A local average in the hard-core lattice gas on a two-dimensional net with coordination 3 and 4

The infinite net has sites A, B, C and D in each cell (x,y). The bonds are A–B, A–D, A–D(−1,−1), B–C, B–C(−1,0), B–C(0,−1), C–D and their translates, where a bare letter means cell 0. Each site holds n = 0 or 1 particles. The Boltzmann weight has a factor (1 − nᵢnⱼ) for each bond. Bound ⟨nᵢ⟩ on site A, averaged over the lattice's symmetries, in any periodic Gibbs state.

Bounds are rounded outwards (lower ones down, upper ones up), and the gaps between them come from the printed numbers.

Averaging over lattice symmetries keeps a state Gibbs. In a Gibbs state any finite set of free sites has Boltzmann probabilities given its boundary (the Dobrushin–Lanford–Ruelle equations), but the boundary's distribution is unknown. So any quantity's average lies between its least and greatest conditional mean, and terms that average to zero by symmetry may be added to it first. The tables give these conditional means, with one boundary state for each distinct row of means, and in each ⟨X⟩ is the wanted average. Boundary states that break an exclusion, or leave the free sites no allowed state, cannot occur and are left out.

Let site 0 = A be free, with the boundary 1 = B, 2 = D, 3 = D(−1,−1). Take X = n₀ and Y = n₂. By symmetry ⟨X⟩ = ⟨Y⟩.
boundary | odds 0:1 | X | Y | X − (X − Y) | X − (1/3)(X − Y)
000 | 1:1 | 1/2 | 0 | 0 | 1/3
001 | 1:0 | 0 | 0 | 0 | 0
010 | 1:0 | 0 | 1 | 1.000 | 1/3
X − (X − Y) is least at 000 and 001, so ⟨X⟩ ≥ 0. X − (1/3)(X − Y) is greatest at 000 and 010, so ⟨X⟩ ≤ 1/3.

Let sites 0 = A and 1 = D be free, with the boundary 2 = B, 3 = D(−1,−1), 4 = A(1,1), 5 = C. Take X = (n₀ + n₁)/2 and Y = (n₃ + n₄)/2. By symmetry ⟨X⟩ = ⟨Y⟩.
boundary | odds 00:01:10 | X | Y | X − (1/3)(X − Y) | X − (1/7)(X − Y)
0000 | 1:1:1 | 1/3 | 0 | 0.222 | 2/7
0001 | 1:0:1 | 1/4 | 0 | 1/6 | 0.214
0010 | 1:0:1 | 1/4 | 1/2 | 0.333 | 2/7
0101 | 1:0:0 | 0 | 1/2 | 1/6 | 0.071
0110 | 1:0:0 | 0 | 1 | 0.333 | 0.143
X − (1/3)(X − Y) is least at 0001 and 0101, so ⟨X⟩ ≥ 1/6. X − (1/7)(X − Y) is greatest at 0000 and 0010, so ⟨X⟩ ≤ 2/7.

Let sites 0 = A and 1 = B be free, with the boundary 2 = D, 3 = D(−1,−1), 4 = C, 5 = C(−1,0), 6 = C(0,−1). Take X = n₀, Y = (n₂ + n₃)/2, V = n₁ and W = (n₄ + n₅ + n₆)/3. By symmetry ⟨X⟩ = ⟨Y⟩ and ⟨V⟩ = ⟨W⟩.
boundary | odds 00:01:10 | X | Y | V | W | X − (2/5)(X − Y) | X − (5/22)(X − Y) + (5/26)(V − W)
00000 | 1:1:1 | 1/3 | 0 | 1/3 | 0 | 1/5 | 0.322
00001 | 1:0:1 | 1/2 | 0 | 0 | 1/3 | 0.300 | 0.322
00011 | 1:0:1 | 1/2 | 0 | 0 | 2/3 | 0.300 | 0.258
00111 | 1:0:1 | 1/2 | 0 | 0 | 1 | 0.300 | 0.194
01000 | 1:1:0 | 0 | 1/2 | 1/2 | 0 | 1/5 | 0.210
01001 | 1:0:0 | 0 | 1/2 | 0 | 1/3 | 1/5 | 0.050
01011 | 1:0:0 | 0 | 1/2 | 0 | 2/3 | 1/5 | −0.015
01111 | 1:0:0 | 0 | 1/2 | 0 | 1 | 1/5 | −0.079
11000 | 1:1:0 | 0 | 1 | 1/2 | 0 | 0.400 | 185/572
11001 | 1:0:0 | 0 | 1 | 0 | 1/3 | 0.400 | 0.163
11011 | 1:0:0 | 0 | 1 | 0 | 2/3 | 0.400 | 0.099
X − (2/5)(X − Y) is least at 00000, 01000 and three other rows, so ⟨X⟩ ≥ 1/5. X − (5/22)(X − Y) + (5/26)(V − W) is greatest at 11000, so ⟨X⟩ ≤ 185/572.

Let sites 0 = A, 1 = B and 2 = D be free, with the boundary 3 = D(−1,−1), 4 = C, 5 = C(−1,0), 6 = C(0,−1), 7 = A(1,1). Take X = n₀, Y = n₃, V = n₂ and W = n₇. By symmetry ⟨X⟩ = ⟨Y⟩, ⟨X⟩ = ⟨V⟩ and ⟨X⟩ = ⟨W⟩.
boundary | odds 000:001:010:011:100 | X | Y | V | W | X − (6/29)(X − Y) − (9/29)(X − V) − (2/29)(X − W) | X − (4/7)(X − V) − (1/7)(X − W)
00000 | 1:1:1:1:1 | 1/5 | 0 | 2/5 | 0 | 6/29 | 2/7
00001 | 1:0:1:0:1 | 1/3 | 0 | 0 | 1 | 6/29 | 0.238
00010 | 1:1:0:0:1 | 1/3 | 0 | 1/3 | 0 | 0.241 | 2/7
00011 | 1:0:0:0:1 | 1/2 | 0 | 0 | 1 | 0.276 | 2/7
01000 | 1:0:0:0:1 | 1/2 | 0 | 0 | 0 | 6/29 | 0.143
10000 | 1:1:1:1:0 | 0 | 1 | 1/2 | 0 | 0.362 | 2/7
10001 | 1:0:1:0:0 | 0 | 1 | 0 | 1 | 0.276 | 0.143
11000 | 1:0:0:0:0 | 0 | 1 | 0 | 0 | 6/29 | 0
X − (6/29)(X − Y) − (9/29)(X − V) − (2/29)(X − W) is least at 00000, 00001 and two other rows, so ⟨X⟩ ≥ 6/29. X − (4/7)(X − V) − (1/7)(X − W) is greatest at 00000, 00010 and two other rows, so ⟨X⟩ ≤ 2/7.

Using every such identity gives a linear program for the boundary states' probabilities. Each row below adds one set of free sites, which replaces any that it contains. Gaps are relative to |⟨nᵢ⟩|, which is 0.248 at the last row's midpoint.
region added | unknowns | ⟨nᵢ⟩ ≥ | ⟨nᵢ⟩ ≤ | gap | time
each single site | 20 | 0.181 | 0.334 | 62% | 0.03 s
D(−1,−1), A | 22 | 0.181 | 0.286 | 42% | 0.02 s
A, D | 29 | 0.190 | 0.275 | 34% | 0.03 s
A, B | 35 | 0.200 | 0.273 | 29% | 0.03 s
A, D, A(1,1) | 42 | 0.224 | 0.273 | 20% | 0.04 s
A, B, D | 48 | 0.228 | 0.273 | 18% | 0.04 s
D(−1,−1), A, D, A(1,1) | 50 | 0.228 | 0.268 | 16% | 0.03 s
A, D, A(1,1), D(1,1), A(2,2) | 96 | 0.228 | 0.268 | 16% | 0.06 s
D(−1,−1), A, D, A(1,1), D(1,1), A(2,2) | 102 | 0.228 | 0.267 | 16% | 0.05 s
A, D, A(1,1), D(1,1), A(2,2), D(2,2), A(3,3) | 240 | 0.228 | 0.267 | 16% | 0.2 s

In row 10, the range is [0.000, 0.501] from one region and its own symmetries alone, [0.213, 0.267] with identities between single sites and [0.228, 0.267] with those between pairs. The largest shifts, in total variation, that each neighbour alone can cause in a site's distribution sum to as much as 4×1/2 = 2.00, so Dobrushin's criterion does not apply. With an added weight w^(nᵢ) for each site, row 10 gives [0.214, 0.244] at w = 4/5, [0.220, 0.253] at w = 7/8, [0.237, 0.280] at w = 8/7 and [0.242, 0.289] at w = 5/4.